20 spins with all-to-all anisotropic exchange: bounds from sums of squares

20 spins ½ in a fully symmetric state have ferromagnetic couplings along x and ferromagnetic ones along y, in a field (4, 0, 30). On the 21 states of S = 10, with [S_x, S_y] = iS_z,
H = −S_x² − 3 S_y² − 4 S_x − 30 S_z.
Bound the lowest eigenvalue E.

Bounds are rounded outwards (lower ones down, upper ones up). Gaps and percentages come from the printed numbers, unless stated otherwise.

A coherent state along the unit vector n has ⟨S_x²⟩ = 95 n_x² + 5, so ⟨H⟩ = −95 n_x² − 285 n_y² − 40 n_x − 300 n_z − 20. At n = (0.105, √0.712299, 0.526), E ≤ −386.0525. At the unrounded minimum the curvatures of ⟨H⟩/S are 36.241 and 42.548, so harmonic fluctuations would lower its −386.05263 by (√42.548 − √36.241)²/4, to −386.11584 (uncertified). With m the projection on the unrounded best n, the states m = 9 and 8 lie 39.4 and 76.3 above m = 10, and |⟨10|H|8⟩| ≈ 2.29. Mixing m ≥ 8 gives E ≤ −386.12272, m ≥ 6 gives E ≤ −386.12642 and m ≥ 2 gives E ≤ −386.12649.

Berezin–Lieb. H is an integral over coherent-state projectors, which resolve the identity, of a function found by S_x → 11 n_x and S_x² → 11·11.5 n_x² − 5.5. So E is at least that function's minimum on the sphere. The function is −126.5 n_x² − 379.5 n_y² − 44 n_x − 330 n_z + 22. Adding 379.5 (n² − 1) and completing squares, E ≥ 22 − 379.5 − 22²/253 − 165²/379.5 ≥ −431.1522.

Real squares. Adding 3 times the Casimir S_x² + S_y² + S_z² = 110 gives H + 330 = 2 S_x² + 3 S_z² − 4 S_x − 30 S_z. Completing each square, E ≥ −330 − 2²/2 − 15²/3 ≥ −407.0000. Equality would need the sharp values S_x = 1 and S_z = 5, against ΔS_x ΔS_y ≥ |⟨S_z⟩|/2 = 2.5.

Complex squares are positive too, and bring in the commutators:
A = 2.0019 S_x + 0.06 iS_y − 1.9915, A†A = 4.00760361 S_x² + 0.0036 S_y² − 7.9735677 S_x − 0.120114 S_z + 3.96607225,
B = 3.0019 S_z − 0.017 iS_y − 14.97, B†B = 0.000289 S_y² + 9.01140361 S_z² − 0.0510323 S_x − 89.876886 S_z + 224.1009.
With 3.0019 times the Casimir,
H + 330.209 = 2.0019 S_x² + 0.0019 S_y² + 3.0019 S_z² − 4 S_x − 30 S_z = A†A/2.0019 + B†B/3.0019 + r S_y² − 1.9915²/2.0019 − 14.97²/3.0019,
where r = 0.0019 − 0.06²/2.0019 − 0.017²/3.0019 ≈ 5.4×10⁻⁶ > 0. So E ≥ −330.209 − 1.9915²/2.0019 − 14.97²/3.0019 ≥ −406.8432.

Diagonalization gives E ≤ −386.126995, which is about 0.0744 below the best coherent state's −386.05263. Gaps are shares of that 0.0744. The ground state's unrounded moments give ⟨A†A/2.0019⟩ ≈ 10, ⟨B†B/3.0019⟩ ≈ 11 and ⟨r S_y²⟩ ≈ 0.00039. The harmonic estimate is too high by 15%. The best sums of squares of polynomials of degree d in the spin give these bounds, beside the (uncertified) moments of their dual solutions. Each row has its own certificate, which isn't printed, so d = 1 can beat the rounded squares above.
d | operators | E ≥ | gap | ⟨S_x²⟩ | ⟨S_y²⟩ | ⟨S_z²⟩ | ⟨S_x⟩ | ⟨S_z⟩ | time
1 | 4 | −406.842685 | 27844% | 1.06 | 84.06 | 24.87 | 0.99 | 4.99 | 20 ms
2 | 9 | −386.190547 | 85% | 6.40 | 72.53 | 31.08 | 1.10 | 5.26 | 70 ms
3 | 16 | −386.129697 | 3.6% | 6.36 | 72.60 | 31.04 | 1.08 | 5.25 | 0.2 s
4 | 25 | −386.127073 | 0.10% | 6.36 | 72.61 | 31.03 | 1.08 | 5.25 | 0.6 s
exact | – | −386.126996 | – | 6.36 | 72.61 | 31.03 | 1.08 | 5.25 | –

For other spins, with the linear terms multiplied by S/10, the energy, that scale and each method's gap are below. The row S = 10 uses the figures above, and the others unrounded ones.
S | E ≤ | scale | Berezin–Lieb | real squares | d = 1 | d = 2
5/2 | −26.3236 | 0.308 | 4184% | 1538% | 1502% | 0.45%
5 | −98.9875 | 0.0987 | 24096% | 10398% | 10256% | 65%
10 | −386.1269 | 0.0744 | 60518% | 28055% | 27844% | 85%
20 | −1526.0480 | 0.151 | 57949% | 27851% | 27740% | 29%
40 | −6067.9022 | 0.307 | 55896% | 27369% | 27313% | 12%